Bosons with attraction between neighbours on the hyperkagome lattice at filling 1/2

Each site of the infinite hyperkagome lattice (corner-sharing triangles in three dimensions) holds any number of bosons, n = b†b. A site has 4 neighbours.
H = −Σ_⟨ij⟩ K_ij − (3/2) Σ_⟨ij⟩ n_i n_j + Σ u_i, with K_ij = b_i†b_j + h.c. and u = 20n(n − 1).
Bound e, the lowest energy per site at mean density ⟨n⟩ = 1/2.

Bounds and percentage ranges are rounded outwards (lower ends down, upper ends up). Gaps and other percentages come from the printed numbers.

Anderson's bound writes H as a sum of overlapping cluster Hamiltonians h, each at least its lowest level. A chemical potential handles the density: replacing u by v = u + 3.4n shifts e by 1.7. Each h conserves N = Σ n, so small N can be diagonalized (levels at or near the minimum are rounded down, to certified floors). For the tail of large N, h is bounded by a sum of one-site floors, since ±K_ij ≤ n_i + n_j, and 2n_i n_j ≤ n_i² + n_j².
A bond has h = −K₁₂ − (3/2)n₁n₂ + ¼(v₁ + v₂). On |1, 1⟩, |2, 0⟩ (symmetrized) it is [0.2, −2; −2, 11.7]. For N = 0…2 the lowest levels are 0, −0.1501, −0.138. For whole n the floor is 4.25n² − 5.15n ≥ 8n − 9.3 on each end, so h ≥ 8N − 18.6, which is at least 5.4 from N = 3 on. So e ≥ −1.7 + 2 × (−0.1501) ≥ −2.001.

For the star of bonds around a site, let h be 0.49u + 1.79n at the centre, plus the mean of 0.51u + 1.76n − 2K − 3n n_centre over its 4 neighbours. For N = 0…5 the lowest levels are 0, −0.091, −0.1474, −0.147, −0.063, 0.151. For whole n the floor is 8.3n² − 10.01n ≥ 3.9n − 5.61 on the centre and 2.175n² − 2.61n ≥ 3.9n − 4.335 on each of 4 tips, so h ≥ 3.9N − 22.95, which is at least 0.45 from N = 6 on. The stars add up to H with u replaced by u + 3.55n, so e ≥ −1.775 − 0.1474 ≥ −1.923.

Trial states bound e from above. The best Gutzwiller product of one-site states that was found has probabilities P(0), P(1), … ≈ 0.503, 0.495, 0.002, <0.001, … with |⟨b⟩| = 0.55. From its unrounded amplitudes, on-site energy 0.1059, neighbours' interaction −0.75 and hopping −1.2096 give e ≤ −1.853. Products of clusters of 2 sites, holding 1/4 of the bonds, give −1.857. Those of 3 sites, holding 1/2 of the bonds, give −1.862.

In the table, a cluster's bonds first have equal weights within a class, each with its share of its ends. Then each u, n, K_ij and n_i n_j gets its own weight. The chemical potential is optimized for every entry. Sectors up to the listed N are certified one by one, on symmetric states, which hold the lowest level by Perron–Frobenius. A double star is a bond and every bond that touches it. A star's rim is the bonds among its tips. 'With all neighbours' adds every adjacent site, and all bonds among them. Gaps from the reweighted bounds to −1.862 are relative to T = 1.24, the size of the hopping energy in the cluster product.
clusters | sites | N ≤ | states in the largest sector | e ≥ (equal) | e ≥ (reweighted) | gap | seconds
bonds | 2 | 24 | 13 | −2.001 | −2.001 | 11% | 0.08
triangles | 3 | 5 | 5 | −1.946 | −1.946 | 6.8% | 0.03
stars | 5 | 8 | 53 | −1.923 | −1.923 | 4.9% | 0.09
stars with their rims | 5 | 8 | 92 | −1.922 | −1.921 | 4.8% | 0.2
double stars | 7 | 10 | 1508 | −1.911 | −1.910 | 3.9% | 0.8
bonds with all neighbours | 7 | 10 | 1508 | −1.912 | −1.909 | 3.8% | 0.6
triangles with all neighbours | 9 | 13 | 8084 | −1.906 | −1.901 | 3.1% | 2

Once averaged over the lattice's symmetries, a state has the same ⟨n⟩, ⟨u⟩ and ⟨K⟩ throughout each class, and reweighting exploits that. The optimum of the equally weighted triangles with all neighbours has these uncertified averages:
part | averages | its best share of the class's u or K
α: 3 sites of degree 4 | ⟨n⟩ = 0.50, ⟨u⟩ = 0.103 | 0.65
β: 6 sites of degree 2 | ⟨n⟩ = 0.50, ⟨u⟩ = 0.105 | 0.35
3 bonds α–α | ⟨K⟩ = 0.66 | 0.42
6 bonds α–β | ⟨K⟩ = 0.69 | 0.47
3 bonds β–β | ⟨K⟩ = 0.73 | 0.11
After reweighting, ⟨u⟩ = 0.106 on sites and ⟨K⟩ = 0.68 on bonds. Leaving the weights of n, of u or of the bonds unoptimized gives −1.902, −1.903 or −1.906. With all weights free, also making equivalent sites agree on every P(n) up to n = 4 adds nothing visible. At the reweighted optimum (−1.901) the 9-site cluster has N = 4 and 5 with weights 0.50 and 0.50, and P(n) ≈ 0.503, 0.495, 0.002, <0.001, … on a site of degree 4, against 0.503, 0.495, 0.002, <0.001, … in the cluster product. Thus −1.901 ≤ e ≤ −1.862, and the Gutzwiller bound is too high by 0.72% to 3.9% of T.

With the hopping scaled by s, using reweighted triangles with all neighbours:
s | e ≥ | Gutzwiller e ≤ | its largest |⟨b⟩|
1/4 | −1.509 | −1.006 | 0.51
1/2 | −1.534 | −1.275 | 0.53
3/4 | −1.588 | −1.557 | 0.54
5/4 | −2.248 | −2.162 | 0.56
3/2 | −2.608 | −2.484 | 0.57
2 | −3.358 | −3.166 | 0.59
As e is concave in s, the true hopping energy at s = 1 is at least (−2.608 + 1.862)/0.5 = −1.492 and at most (−1.862 + 1.588)/0.25 = −1.096.